Barta's bound for the XXZ model on a 9-site fragment of the honeycomb lattice

For 9 spins 1/2, H = Σ (SᵢˣSⱼˣ + SᵢʸSⱼʸ + 2 SᵢᶻSⱼᶻ) over 8 bonds: 1–2, 1–4, 3–4, 4–5, 5–6, 5–7, 7–8, 8–9. Bound the lowest energy E with total Sᶻ = 1/2, and the step from E to the lowest energy with Sᶻ = 3/2.

Bounds are rounded outwards (lower ones down, upper ones up) unless marked “about”, and the stars' minima are rounded down. Errors and the step's range come from the printed bounds.

Rotating the sublattice {1,3,5,8} by π about z (Marshall) makes every exchange element −1/2, so E ≥ min Hψ/ψ for any ψ > 0 on the 126 configurations with 4 spins down. If a counts antiparallel bonds, ψ = 1 has Hψ/ψ = 4 − 1.5a. As a is at most 8 and averages 8×2×4×5/(9×8) = 40/9, −8 ≤ E ≤ −2.666.

Take ψ = tᵃ with t = 1.64. Exchanging an antiparallel bond's spins adds −½t^(the change in a) to the diagonal energy. The worst configuration at each a:
a | configurations | down spins of the worst | Hψ/ψ
8 | 1 | {1,3,5,8} | −4 − ½(2t⁻¹ + 3t⁻² + 2t⁻³ + t⁻⁴) ≥ −5.464
7 | 7 | {2,4,5,8} | −3 − ½(2 + 4t⁻¹ + t⁻²) ≥ −5.406
6 | 18 | {1,4,5,8} | −2 − ½(t² + t + 1 + 2t⁻¹ + t⁻²) ≥ −5.461
5 | 35 | {2,3,6,8} | −1 − ½(2t² + t + 1 + t⁻¹) ≥ −5.315
4 | 34 | {1,3,4,8} | −½(t⁴ + t + 1 + t⁻¹) ≥ −5.242
3 | 23 | {2,5,6,7} | 1 − ½(t⁴ + t² + t) ≥ −4.782
2 | 7 | {5,6,7,8} | 2 − ½(t⁴ + t) ≥ −2.437
1 | 1 | {1,2,3,4} | 3 − ½(t⁴) ≥ −0.617
So E ≥ −5.464. Raising t worsens the row a = 6, and lowering it a = 8. Numerically, those values of a hold 16% and 48% of the true state's weight.

For comparison, a star of d bonds with Sᶻ = m has its lowest level at −Δ/4 − ½√((d+1)²/4 + (Δ² − 1)m²) if |m| ≤ (d − 1)/2, where Δ = 2 is the zz coupling. Its polarized states, at Δd/4, lie higher. H is the sum of the stars of 1, 2 and 3 bonds around {1,3,5,8}, with the minima −0.5 − 2/4, −0.5 − ½√(1.5² + 3×0.5²) and −0.5 − ½√(2² + 3×1²), so E ≥ −1 − 2×1.367 − 1.823 = −5.557.

The eigenvector certifies −5.03565 ≤ E ≤ −5.03564. Barta's and Rayleigh's bounds, each optimized, with parameters counted after symmetry and errors relative to that upper end:
  tᵃ (1 parameter): −5.462 (8.5%) and −4.664 (7.4%)
  a factor per bond and site (16 parameters): −5.142 (2.1%) and −4.979 (1.1%)
  + pairs at distance 2 (25 parameters): −5.091 (1.1%) and −5.018 (0.35%)
  + all pairs (35 parameters, 0.1 s): −5.073 (0.74%) and −5.0345 (0.023%)
Rayleigh's best t is about 2.272, and at its unrounded value Barta's bound is about −16.0.

With 3 spins down, such functions give [−4.089, −4.0563]. So by them alone the step lies between −4.089 + 5.0345 = 0.9455 and −4.0563 + 5.073 = 1.0167. That sector's eigenvector certifies [−4.05754, −4.05753], and the two eigenvectors narrow the difference to [0.9781, 0.97812].